Stretching zero-point energy of ethyl cyanate

Consider the 9 bonds of ethyl cyanate (SMILES CCOC#N), with the dihedral C–C–O–C near 180°, leaving out all other motion: 1 is C–C (1.510 Å, a = 1.74 Å⁻¹); 2 is C–O (1.461 Å, a = 2.05 Å⁻¹); 3 is C–O (1.286 Å, a = 2.24 Å⁻¹); 4 is C–N (1.164 Å, a = 2.19 Å⁻¹); 5 and 6 are C–H (1.102 Å, a = 1.95 Å⁻¹); 7 is C–H (1.101 Å, a = 1.92 Å⁻¹); 8 and 9 are C–H (1.100 Å, a = 1.92 Å⁻¹). With Δrᵢ a bond's extension and aᵢ its Morse parameter, let xᵢ = aᵢΔrᵢ ∈ ℝ, pᵢ = −i∂/∂xᵢ and yᵢ = 1 − exp(−xᵢ). Wilson's kinetic matrix and B3LYP/def2-SVP force constants, rounded and without couplings under 0.4%, give symmetric matrices g and f. In cm⁻¹, H = p·gp + y·fy, with

p·gp = 8.51p₁² + 10.3p₂² + 12.3p₃² + 12.5p₄² + 68.9(p₅² + p₆²) + 66.8(p₇² + p₈² + p₉²) − 3p₁p₂ − 3.6(p₁p₅ + p₁p₆) − 3.1p₁p₇ − 3.4(p₁p₈ + p₁p₉ + p₅p₆) − 4.4p₂p₃ − 3.5(p₂p₅ + p₂p₆) − 14p₃p₄ − 3.3(p₇p₈ + p₇p₉ + p₈p₉),
y·fy = 40000y₁² + 26200y₂² + 45100y₃² + 99900y₄² + 34700(y₅² + y₆²) + 36400y₇² + 36500(y₈² + y₉²) + 4300y₁y₂ + 390y₁y₃ + 1100(y₁y₅ + y₁y₆) + 640y₁y₇ + 930(y₁y₈ + y₁y₉) + 3000y₂y₃ − 2100y₂y₄ + 2000(y₂y₅ + y₂y₆) + 5000y₃y₄ + 490y₅y₆.

Bound its lowest eigenvalue E. All claims are about this model, not about experiment.

Bounds, including any figure marked "at least", are rounded outwards (lower ones down, upper ones up); within lower bounds, ε and d·η/2 are rounded up, and the bonds' energies down. The percentages below come from the printed numbers.

Uncoupled, each bond would be a Morse oscillator with energy √(gᵢᵢfᵢᵢ) − gᵢᵢ/4, in all 581.311 + 516.906 + 741.727 + 1114.350 + 2·1529.006 + 1542.633 + 2·1544.774 = 10644.487. Since |2gᵢⱼpᵢpⱼ| ≤ ε(gᵢᵢpᵢ² + gⱼⱼpⱼ²) for ε = |gᵢⱼ|/√(gᵢᵢgⱼⱼ), and likewise for f, paying for the cross terms leaves the shares (0.479, 0.511, 0.239, 0.435, 0.834, 0.834, 0.884, 0.878, 0.878) of the gᵢᵢ and (0.863, 0.8, 0.913, 0.941, 0.943, 0.943, 0.991, 0.987, 0.987) of the fᵢᵢ. So E ≥ 374.09 + 330.82 + 347.18 + 713.59 + 2·1356.87 + 1444.72 + 2·1438.92 = 8801.98, and with one quantum in bond 2 the next level is at least 9455.74.

Completing a square with any vector field F(x) gives p·gp ≥ div F − F·g⁻¹F. Take F = N(y − η) for a matrix N with diagonal d, so that div F = Σdᵢ(1 − yᵢ), and put η = f⁻¹d/2. What remains is a quadratic form, and

E ≥ tr N − d·η/2 whenever f − Nᵀg⁻¹N ⪰ 0.

For N = diag(400, 364.3, 398.2, 761.5, 1462.5, 1462.5, 1481.7, 1481.3, 1481.3) that matrix has the pivots 20100, 11900, 24400, 11100, 2750, 2040, 2910, 2220, 3.96, and E ≥ 9293.3 − 79.21. The choice N = √(gf) makes the matrix vanish. Its trace is half the sum of the harmonic frequencies 933.8, 1145.9, 1211.8, 2399.9, 3044.3, 3062.2, 3119.3, 3158.4, 3161.3, which before their rounding is at least 10618.47. It has d = (574.16, 506.43, 685.90, 1081.53, 1545.04, 1545.04, 1558.76, 1560.81, 1560.81) and η = (0.00548, 0.00736, 0.00704, 0.00531, 0.0218, 0.0218, 0.0214, 0.0213, 0.0213), whose unrounded values give d·η/2 ≤ 92.34.

From above, take the product of exp(−bᵢ(1 − mᵢ)xᵢ + bᵢyᵢ), with b = (68.56, 50.44, 60.55, 89.4, 22.44, 22.44, 23.34, 23.38, 23.38) and means ⟨y⟩ = m = (0.00558, 0.00757, 0.00768, 0.00548, 0.0218, 0.0218, 0.0214, 0.0213, 0.0213). Its energy is 5276.91 (kinetic) + 5276.69 (variances) + 93.13 (m·fm). Ritz's method multiplies it by polynomials in y. Each distance below is to the best opposite bound, 10526.13 or 10526.57, relative to the anharmonic correction 92.34.

method | bound | distance | time
N diagonal | ≥ 9214.09 | 1420% | 30 ms
N on bonds that meet (37 entries) | ≥ 10489.0 | 41% | 50 ms
N full (81 entries) | ≥ 10526.13 | 0.48% | 50 ms
degree 0 (1 function) | ≤ 10646.8 | 131% | 60 ms
degree 2 (55 functions) | ≤ 10535.4 | 10% | 60 ms
degree 4 (715 functions) | ≤ 10527.3 | 1.3% | 100 ms
degree 6 (5005 functions) | ≤ 10526.57 | 0.48% | 400 ms

Temple's inequality cannot start, since 9455.74 is 1070 below the trial energy. So 10526.13 ≤ E ≤ 10526.57 for ethyl cyanate, and the uncoupled value is too high by at least 110.

Forcing some entries of N to zero, and maximizing its trace again, shows what the 5 kinds of pair with the largest |NᵢⱼNⱼᵢ| are worth; the loss is the fall in the lower bound. Couplings are relative to the geometric mean of the diagonal, and the correlation of the y's is the Ritz state's.

pairs | bonds | in g | in f | correlation | loss
(3,4) | C–O, C–N | −0.565 | 0.037 | −0.320 | 510
(2,3) | C–O, C–O | −0.195 | 0.044 | −0.130 | 76
(1,2) | C–C, C–O | −0.160 | 0.066 | −0.116 | 53
(1,5) (1,6) | C–C, C–H | −0.074 | 0.015 | −0.039 | 81
(1,7) | C–C, C–H | −0.065 | 0.008 | −0.033 | 48

For other masses, recalculate the full N, and the Ritz value at degree 6 with b and m adapted to the new g. A deuteron on bond 5 makes g₅₅ = 37.12 and 10120.36 ≤ E ≤ 10120.80. A deuteron on bond 7 makes g₇₇ = 35.99 and 10118.01 ≤ E ≤ 10118.45. A deuteron on bond 8 makes g₈₈ = 35.99 and 10117.27 ≤ E ≤ 10117.70. In this model deuterium therefore prefers bond 8 (C–H), by at least 0.31 cm⁻¹.

Gaps and ratios use the printed bounds unless stated. Intermediate decimals and uncertified values are each rounded from full precision. The final lower bound is that of the full N, kept to eight decimals.